Weighted Anderson clusters for the spin-3/2 Heisenberg bond-alternating chain with three-site exchange

Each cell n ∈ ℤ has spins aₙ and bₙ of length 3/2 (ħ = 1), and

H = Σₙ [aₙ·bₙ + 0.75 bₙ·aₙ₊₁ + 0.05 ({aₙ·bₙ, bₙ·aₙ₊₁} + {bₙ·aₙ₊₁, aₙ₊₁·bₙ₊₁})],

where braces are an anticommutator. Bound the ground-state energy per cell, e, by sharing each coupling among its copies in a finite cluster, equally and then optimally.

Gaps come from the printed, rounded bounds.

If the translates of K add up to H, then e is at least K's lowest level. All bounds are verified and rounded outwards. On the consecutive sites a₁, b₁, a₂, b₂ (written a₁…b₂), equal shares give

K = (1/2) (a₁·b₁ + a₂·b₂) + (3/4) b₁·a₂ + (1/20) ({a₁·b₁, b₁·a₂} + {b₁·a₂, a₂·b₂}).

For total spin 0, with a₁ + b₁ of length 0, 1, 2 or 3, the matrix is [[−15/4, √3/8, 0, 0], [√3/8, −57/20, 4√15/25, 0], [0, 4√15/25, −33/20, 27√35/200], [0, 0, 27√35/200, −27/20]]. The lowest sectors of K begin at −3.812 for total spin 0 (4 multiplets), −3.549 for 1 (9), −3.288 for 2 (11) and −2.961 for 3 (10). So e ≥ −3.812.

On a₁…a₃, equal shares give

K = (1/2) (a₁·b₁ + a₂·b₂) + (3/8) (b₁·a₂ + b₂·a₃) + (1/40) ({a₁·b₁, b₁·a₂} + {a₂·b₂, b₂·a₃}) + (1/20) {b₁·a₂, a₂·b₂}.

The lowest sectors of K begin at −3.756 for total spin ½ (20 multiplets), −4.1604 for 3/2 (34), −3.672 for 5/2 (36) and −2.885 for 7/2 (30). So e ≥ −4.161.

The lowest multiplet has ⟨a₁·b₁⟩ = −3.69 and ⟨a₂·b₂⟩ = −3.23; ⟨b₁·a₂⟩ = 0.79 and ⟨b₂·a₃⟩ = −2.62; ⟨{a₁·b₁, b₁·a₂}⟩ = −5.20 and ⟨{a₂·b₂, b₂·a₃}⟩ = 15.14. To first order, moving part of a positive coupling to a copy with a higher mean raises the level. Optimizing and rounding gives

K = 0.15 a₁·b₁ + 0.85 a₂·b₂ + 0.49 b₁·a₂ + 0.26 b₂·a₃ + 0.015 {a₁·b₁, b₁·a₂} + 0.035 {a₂·b₂, b₂·a₃} + 0.05 {b₁·a₂, a₂·b₂}.

The lowest sectors of K begin at −3.671 for total spin ½, −3.7853 for 3/2, −3.652 for 5/2 and −3.411 for 7/2. So e ≥ −3.7853. This cluster's −3.7837 in the table below uses the shares before rounding.

Matrix-product states of bond dimension χ give e ≤ −3.400 (χ = 2), −3.7755 (χ = 4), −3.7774 (χ = 8) and −3.7778 (χ = 16 to 48). For 5 of the 8 clusters tried, picked by their results, the table has the lower bound with equal shares, that level's total spin, and the bound with optimized shares. A gap is the distance to −3.7778 as a fraction of |e| ≈ 3.7778.

cluster | spins | states | equal shares | total spin | gap | optimized | gap | time
a₁…b₂ | 4 | 256 | −3.812 | 0 | 0.91% | −3.812 | 0.91% | 0.02 s
a₁…a₃ | 5 | 1024 | −4.161 | 3/2 | 10% | −3.7837 | 0.16% | 0.1 s
a₁…b₃ | 6 | 4096 | −3.798 | 0 | 0.53% | −3.78331 | 0.15% | 0.4 s
b₁…a₄ | 6 | 4096 | −3.952 | 3 | 4.6% | −3.7835 | 0.15% | 0.7 s
a₁…a₄ | 7 | 16384 | −4.002 | 3/2 | 5.9% | −3.7791 | 0.034% | 2 s

So −3.7791 ≤ e ≤ −3.7778. The lower bound comes from the row a₁…a₄, by a separate certificate that is not printed. On a₁…b₃ optimizing gains 0.01469. With the rest kept equal, reweighting aₙ·bₙ alone recovers 97% of the unrounded gain; bₙ·aₙ₊₁ alone, under 0.1%; {aₙ·bₙ, bₙ·aₙ₊₁} and {bₙ·aₙ₊₁, aₙ₊₁·bₙ₊₁} alone, 43% (separate gains need not add up).

On a₁…a₄, the rounded shares below, listed from left to right, prove e ≥ −3.7798. This cluster's −3.7791 in the table above uses the shares before rounding. At the optimum, some state of the lowest level gives all copies of a term one mean. The means are uncertified.

term | copies' means at equal shares | new shares | common mean at the optimum | trial state
aₙ·bₙ | −3.75, −3.73, −3.17 | 0.04, 0.5, 0.46 | −3.706 | −3.712
bₙ·aₙ₊₁ | 0.30, −0.04, −2.72 | 0.23, 0.37, 0.15 | −0.634 | −0.586
{aₙ·bₙ, bₙ·aₙ₊₁} | −1.93, 0.24, 15.36 | 0.01, 0.02, 0.02 | 4.023 | 3.730
{bₙ·aₙ₊₁, aₙ₊₁·bₙ₊₁} | −1.93, −0.50 | 0.02, 0.03 | 4.020 | 3.730

Periodic rings have the uncertified energies per cell −3.7833 for 3 cells (below [−3.7791, −3.7778]) and −3.7789 for 4 (inside).

With coupling J on {aₙ·bₙ, bₙ·aₙ₊₁} and {bₙ·aₙ₊₁, aₙ₊₁·bₙ₊₁}, the cluster a₁…a₃ has these rounded best shares. The upper bounds use χ ≤ 16.

J | equal-share bound | shares of aₙ·bₙ | bₙ·aₙ₊₁ | {aₙ·bₙ, bₙ·aₙ₊₁} | e ≥ | e ≤
0.025 | −4.473 | 0.25, 0.75 | 0.5, 0.25 | 0.0125, 0.0125 | −4.353 | −4.265
0.075 | −4.314 | 0.18, 0.82 | 0.6, 0.15 | 0.04, 0.035 | −3.886 | −3.858
0.1 | −4.623 | 0.3, 0.7 | 0.6, 0.15 | 0.05, 0.05 | −4.341 | −4.241
0.15 | −5.582 | 0.34, 0.66 | 0.7, 0.05 | 0.08, 0.07 | −5.472 | −5.269